Sums of squares for a spin-½ chain of period two with YYX, XZ, ZX, XX and ZZ terms

Each cell n ∈ ℤ has two spins ½, with Pauli matrices (Xₙ, Yₙ, Zₙ) and (X′ₙ, Y′ₙ, Z′ₙ), and

H = Σₙ [Y′ₙYₙ₊₁X′ₙ₊₁ + X′ₙZₙ₊₁ + Z′ₙXₙ₊₁ − 1.5 XₙX′ₙ − 2 ZₙZ′ₙ].

Bound the ground-state energy per cell, e, by writing H as a constant plus squares.

Bounds are rounded outwards (lower ones down, upper ones up), but values after ≈ are rounded to the nearest. Gaps come from the printed numbers.

Term by term, e ≥ −6.5. Anticommuting terms do better: (X′₁Z₂ − 2Z₁Z′₁)² = 5 and (Y′₁Y₂X′₂ + Z′₂X₃ − 1.5X₂X′₂)² = 4.25, so e ≥ −√5 − √4.25 ≥ −4.298.

A square A†A has a nonnegative mean, and a Pauli string's lies in [−1, 1]. Write ≃ for equality once summed over translates.
A = 7 − 6Z₁Z′₁ + 3X′₁Z₂ has A†A = 94 − 84Z₁Z′₁ + 42X′₁Z₂.
B = 4 − 3X₂X′₂ + 2Z′₂X₃ + 2Y′₁Y₂X′₂ has B†B = 33 − 24X₂X′₂ + 16Z′₂X₃ + 16Y′₁Y₂X′₂ ≃ 33 − 24X₁X′₁ + 16Z′₁X₂ + 16Y′₁Y₂X′₂.
The summand of H is then ≃ (1/42) A†A + (1/16) B†B − 1445/336, so e ≥ −1445/336 ≈ −4.3006. That does no better than the anticommuting sets.

Matrix-product states of bond dimension χ give e ≤ −3.867 (χ = 2), −3.934 (χ = 4) and −3.936 (χ = 8 to 32). From its unrounded means, the best has ⟨A†A⟩ = 4.88 and ⟨B†B⟩ = 3.96. With their weights these contribute 0.116 + 0.248 = 0.364, which up to rounding is its excess over −1445/336. The best product state found has −2.781, which puts the correlation energy at about 1.155. Gaps to −3.936 below are fractions of that.

A semidefinite program finds the best squares built from all strings, of limited length, in a window of sites (ordered 1, 1′, 2, …), with leftover terms of H bounded by their size:

most factors | most sites spanned | window | strings | e ≥ | gap | time
1 | 1 | 4 | 13 | −6.5 | 222% | 0.01 s
1 | 1 | 12 | 37 | −6.5 | 222% | 0.02 s
2 | 2 | 4 | 40 | −4.154 | 19% | 0.03 s
2 | 2 | 10 | 112 | −4.013 | 6.7% | 0.6 s
2 | 3 | 6 | 100 | −4.006 | 6.1% | 0.4 s
3 | 3 | 4 | 112 | −4.150 | 19% | 0.2 s
3 | 3 | 6 | 208 | −3.978 | 3.6% | 4 s
2 | 3 | 10 | 184 | −3.974 | 3.3% | 5 s

So −3.974 ≤ e ≤ −3.936. The lower bound comes from the row (2, 3, 10), by a separate certificate that is not printed. The row (2, 3, 6) falls from −4.006 to −4.035 when the squares may not use Y′ₙ anywhere, −4.028 without ZₙX′ₙ, −4.023 without YₙX′ₙ, −4.017 without Yₙ, −4.013 without XₙZ′ₙ, −4.012 without Zₙ, −4.011 without Z′ₙ and −4.009 without the identity. Other strings, which it uses no more than these, were not tested.

uncertified mean | best row's optimum | trial state
Y′ₙYₙ₊₁X′ₙ₊₁ | −0.288 | −0.266
X′ₙZₙ₊₁ | −0.430 | −0.412
Z′ₙXₙ₊₁ | −0.395 | −0.345
XₙX′ₙ | 0.786 | 0.803
ZₙZ′ₙ | 0.841 | 0.855